Replacing the long-range repulsion in an 11-dot piece of the triangular lattice by a short-range lower bound

The dots, with one orbital each, lie on a triangular grid:

   1   2       3   4
 5   6   7   8       9
              10  11

The 14 nearest-neighbour bonds are 1–2, 3–4, 5–6–7–8, 10–11, 1–5, 1–6, 2–6, 2–7, 3–8, 4–9, 8–10 and 9–11. The Hamiltonian is H = −t Σ hᵢⱼ + U Σ nᵢ↑nᵢ↓ + Σ Vᵢⱼnᵢnⱼ, where hᵢⱼ = Σσ (c†ᵢσ cⱼσ + h.c.) hops along a bond. Here t = 1 and U = 8, so energies are in units of t. The last sum has each pair of dots once. At r spacings apart, Vᵢⱼ is 4/r rounded to 0.01.

E₀ is the lowest energy of this finite extended Hubbard model with three electrons. How much of the repulsion can a short-range model keep, while staying below it as an operator?

Bounds are rounded outwards (lower ones down, upper ones up), and the uniform repulsion W is rounded down. Errors come from the printed numbers.

Up to one-body terms the repulsion is ½Σᵢⱼ Vᵢⱼnᵢnⱼ, with Vᵢᵢ = U. Some of its rows are:
dot 1: 8.00, 4.00, 1.33, 1.00, 4.00, 4.00, 2.31, 1.51, 0.87, 1.15, 0.92
dot 2: 4.00, 8.00, 2.00, 1.33, 2.31, 4.00, 4.00, 2.31, 1.11, 1.51, 1.15
dot 3: 1.33, 2.00, 8.00, 4.00, 1.11, 1.51, 2.31, 4.00, 2.31, 2.31, 2.00
dot 4: 1.00, 1.33, 4.00, 8.00, 0.87, 1.11, 1.51, 2.31, 4.00, 2.00, 2.31
dot 5: 4.00, 2.31, 1.11, 0.87, 8.00, 4.00, 2.00, 1.33, 0.80, 1.11, 0.87
dot 6: 4.00, 4.00, 1.51, 1.11, 4.00, 8.00, 4.00, 2.00, 1.00, 1.51, 1.11

Put xᵢ = nᵢ − ρᵢ, with ρ = (0.33, 0.21, 0.18, 0.29, 0.29, 0.32, 0.21, 0.26, 0.4, 0.2, 0.31) rounded from the density of H's numerical ground state, so that Σxᵢ = 0; all eigenvalues below are on such neutral vectors. If V − W is positive semidefinite on them, dropping ½x·(V − W)x can only lower the energy. This is Onsager's argument, and it leaves the repulsion W and a one-body potential. The simpler model's ground state, tried in the full H, also gives an upper bound. A uniform on-site W can be as large as V's least eigenvalue, 2.441, whose charge pattern is (0.14, −0.17, 0.36, −0.28, 0.01, −0.20, 0.39, −0.55, 0.24, 0.33, −0.27). With W = 2.44, the dropped term's mean in H's numerical ground state is spread over V's eigenvectors as follows.

eigenvalue v | ⟨x²⟩ along it | ½(v − 2.44)⟨x²⟩
2.441 | 0.2512 | 0.0001
2.930 | 0.2909 | 0.071
3.102 | 0.2820 | 0.093
3.681 | 0.2877 | 0.179
3.692 | 0.2960 | 0.185
4.773 | 0.2536 | 0.296
5.935 | 0.2025 | 0.354
7.719 | 0.1459 | 0.385
8.564 | 0.1210 | 0.371
14.986 | 0.0614 | 0.385

A small semidefinite program then chooses, for each of three ranges, a W that is positive semidefinite on neutral vectors and makes that mean nearly least, and V − W ⪰ 0 is checked exactly after rounding. The longest-ranged W is not shown. The table has each entry where some W isn't 0.

dot or pair | V | W on-site | W up to one bond
1 | 8.00 | 3.05 | 5.69
2 | 8.00 | 2.54 | 4.43
3 | 8.00 | 2.73 | 5.42
4 | 8.00 | 2.42 | 5.63
5 | 8.00 | 3.52 | 6.33
6 | 8.00 | 3.09 | 6.26
7 | 8.00 | 2.50 | 4.49
8 | 8.00 | 1.34 | 4.28
9 | 8.00 | 3.02 | 5.11
10 | 8.00 | 3.04 | 5.19
11 | 8.00 | 2.34 | 5.61
1–2 | 4.00 | 0 | 1.25
1–5 | 4.00 | 0 | 2.06
1–6 | 4.00 | 0 | 2.16
2–6 | 4.00 | 0 | 1.59
2–7 | 4.00 | 0 | 0.88
3–4 | 4.00 | 0 | 1.93
3–8 | 4.00 | 0 | 1.41
4–9 | 4.00 | 0 | 1.61
5–6 | 4.00 | 0 | 2.44
6–7 | 4.00 | 0 | 1.59
7–8 | 4.00 | 0 | 0.95
8–10 | 4.00 | 0 | 1.33
9–11 | 4.00 | 0 | 1.58
10–11 | 4.00 | 0 | 1.79

Each interacting model's energy is certified by Cholesky factorization in every spin sector, in about 0.05 s. The best determinant found gives −1.341, which is 0.327 above the last row's upper bound. Errors are measured from that bound, as shares of this correlation energy.

W | largest eigenvalue of V − W | dropped term's mean in H's state | Σ⟨nᵢ↑nᵢ↓⟩ in the simpler model | E₀ ≥ | E₀ ≤ | lower bound's error
none (Hartree) | 14.99 | 4.993 | 0.21 | −7.618 | −0.514 | 1820%
uniform on-site | 12.55 | 2.319 | 0.12 | −4.550 | −1.083 | 881%
on-site | 12.14 | 2.023 | 0.10 | −4.142 | −1.130 | 757%
up to one bond | 5.52 | 0.461 | 0.05 | −2.177 | −1.605 | 156%
up to two bonds | 0.91 | 0.128 | 0.03 | −1.799 | −1.664 | 40%
all of V | 0.00 | 0.000 | 0.03 | −1.669 | −1.668 | –

Cutting V off in the fluctuations x, while keeping the one-body potential, isn't safe. Taking U alone or U and the bonds' Vᵢⱼ as W leaves least eigenvalues of −5.56 and −5.07 in V − W, and gives energies of about 1.760 and −1.241, both above E₀.